Band minimum with Rashba spin–orbit coupling and a Zeeman term, in a hexagonal lattice with plane group p31m

A spin-½ particle in the infinite plane has H = p² + 0.5 p₁σy − 0.5 p₂σx + 0.1 σz + V, where p₁ and p₂ are the components of −i∇ along ∇x and across it (on the side of ∇y), and

V = −0.2 C₁ − 0.2 C₂ − 0.1 C₃
C₁ = cos x + cos y + cos(x − y)
C₂ = cos(2x − y) + cos(x − 2y) + cos(x + y)
C₃ = sin(2x − y) − sin(x − 2y) − sin(x + y)

The coordinates are the phases bᵢ·r of the cell's reciprocal basis, so ∇² = ∂x² + ∂x∂y + ∂y², with energies in units of ħ²b₁²/2m. Reciprocal vectors G = (h, j) have integer entries, and |G|² = h² + hj + j². Bound its least energy E₁ over all Bloch vectors.

Bounds are rounded outwards (lower ones down, upper ones up), and squared distances are rounded up. Percentages come from the printed numbers.

Term by term V ≥ −(0.2×3 + 0.2×3 + 0.1×3) = −1.5, and subdividing the cell proves V ≥ v = −1.21. First bound E₀, the least energy of p² + V, whose eigenfunction is positive and so fully symmetric.

function | t = p² | mean square
f₁ = 1 | 0 | 1
f₂ = cos x + cos y + cos(x − y) | 1 | 3/2
f₃ = cos(2x − y) + cos(x − 2y) + cos(x + y) | 3 | 3/2
f₄ = sin(2x − y) − sin(x − 2y) − sin(x + y) | 3 | 3/2
f₅ = cos 2x + cos 2y + cos(2x − 2y) | 4 | 3/2
f₆ = cos(3x − 2y) + cos(3x − y) + cos(2x − 3y) + cos(2x + y) + cos(x − 3y) + cos(x + 2y) | 7 | 3
f₇ = sin(3x − 2y) + sin(3x − y) − sin(2x − 3y) − sin(2x + y) − sin(x − 3y) − sin(x + 2y) | 7 | 3

C₁f₁ = f₂
C₂f₁ = f₃
C₃f₁ = f₄
Vf₁ = −0.2 f₂ − 0.2 f₃ − 0.1 f₄
C₁f₂ = (3/2) f₁ + f₂ + f₃ + (1/2) f₅
C₂f₂ = f₂ + f₅ + (1/2) f₆
C₃f₂ = (1/2) f₇
Vf₂ = −0.3 f₁ − 0.4 f₂ − 0.2 f₃ − 0.3 f₅ − 0.1 f₆ − 0.05 f₇

Orthogonal to f₁ and f₂, p² + V ≥ t + v ≥ 3 − 1.21 = 1.79. So E = −0.145 is a lower bound if the Schur complement of p² + V − E on f₁ and f₂ is nonnegative. Each other function lowers that by at most the product of its couplings over t + v − E, which leaves [[a, b], [b, c]], with
a = 0.145 − 0.075/1.935 ≥ 0.1062
c = 1.1175 − 0.06/1.935 − 0.135/2.935 − 0.0375/5.935 ≥ 1.0341
|b| = |−0.3 − 0.06/1.935| ≤ 0.3311
As a > 0 and ac ≥ b², E₀ ≥ −0.145. From above, f₁ + u f₂ has energy (−0.6 u + 0.9 u²)/(1 + 1.5 u²), and u = 0.29 gives E₀ ≤ −0.087. More functions give −0.1260 ≤ E₀ ≤ −0.1259.

Without V the least energy is min [p² − √(0.25 p² + 0.01)] = −0.1025, so E₁ ≥ −1.313. Multiplying the minimizing spinor plane wave by that eigenfunction gives E₁ ≤ E₀ − 0.1025 ≤ −0.228. Completing squares, H = (p₁ + 0.25σy)² + (p₂ − 0.25σx)² − 0.125 + 0.1σz + V. A gauge field, even a matrix one, can't bring the kinetic energy below that of the spinor's modulus, so this diamagnetic inequality gives E₁ ≥ E₀ − 0.125 − 0.1 ≥ −0.351. Or give a share s of p² to the spin terms and the rest to V, and add the two parts' least energies. These rows include the best of s = 0.1, 0.2, …, 0.9:

s | spin part ≥ | lattice part ≥ | E₁ ≥
0.2 | −0.321 | −0.170 | −0.491
0.4 | −0.173 | −0.243 | −0.416
0.6 | −0.129 | −0.368 | −0.497

V's symmetries, with the spin turned to match and time reversed for each reflection, leave 1/6 of the zone, a quadrilateral with corners Γ = (0, 0), M = (1/2, 0), M′ = (0, 1/2) and K = (1/3, 1/3). Keep 146 spinor waves, and use H ≥ p² − 0.5 |p| − 1.31 on the rest, with |p| ≥ |G| − max |k|, in a Schur complement at energy 0.4, to get a lower matrix. Cut the domain into cells, and let μ be the lower matrix's least eigenvalue at k, which is at most the lowest band there. For any point c, μ − |k − c|² is concave in k, so its least value at the corners bounds the whole cell. With rounded entries, eight triangles give E₁ ≥ −0.278:

corners | μ there | c | squared distance to c | least difference
Γ, (0, 1/4), (1/12, 1/12) | −0.263, −0.259, −0.263 | (0, 0.12) | 0.015, 0.017, 0.006 | −0.278
Γ, (1/4, 0), (1/12, 1/12) | −0.263, −0.259, −0.263 | (0.12, 0) | 0.015, 0.017, 0.006 | −0.278
(0, 1/4), M′, (1/6, 1/6) | −0.259, −0.241, −0.257 | (0.08, 0.3) | 0.013, 0.031, 0.014 | −0.272
(1/12, 1/12), (0, 1/4), (1/6, 1/6) | −0.263, −0.259, −0.257 | (0.08, 0.15) | 0.005, 0.009, 0.010 | −0.268
(1/12, 1/12), (1/4, 0), (1/6, 1/6) | −0.263, −0.259, −0.257 | (0.15, 0.08) | 0.005, 0.009, 0.010 | −0.268
(1/6, 1/6), M′, K | −0.257, −0.241, −0.237 | (0.16, 0.3) | 0.017, 0.034, 0.037 | −0.275
(1/6, 1/6), M, K | −0.257, −0.241, −0.237 | (0.3, 0.16) | 0.017, 0.034, 0.037 | −0.275
(1/4, 0), M, (1/6, 1/6) | −0.259, −0.241, −0.257 | (0.3, 0.08) | 0.013, 0.031, 0.014 | −0.272

Ritz's value at (0, 3/32), found by the bisection below, gives E₁ ≤ −0.262371. The slack is the distance to the best upper bound, as a share of E₀ − E₁ ≈ 0.136. Now bisect the worst cell repeatedly, each half keeping its parent's bound if that is better. Here the corner values and distances aren't rounded.

method | E₁ ≥ | slack | time
diamagnetic | −0.351 | 65% | –
sharing, s = 0.4 | −0.416 | 113% | –
two triangles | −0.333 | 52% | 44 ms
eight triangles | −0.277 | 11% | 0.2 s
30 triangles | −0.2641 | 1.3% | 0.9 s
120 triangles | −0.26261 | 0.18% | 3.9 s
500 triangles | −0.262388 | 0.013% | 18 s

So −0.262388 ≤ E₁ ≤ −0.262371. At Γ the band is at least −0.26220, so the minimum isn't there. The spin terms gain between 1.33 and 1.34 times what they do without V. At other couplings:

spin–orbit terms times | E₀ − E₁ | without V | a near-best k
0.5 | [0.107, 0.108] | 0.100 | (0, 0)
1 | [0.136, 0.137] | 0.103 | (0, 0.09)
1.5 | [0.237, 0.238] | 0.158 | (0.33, 0.33)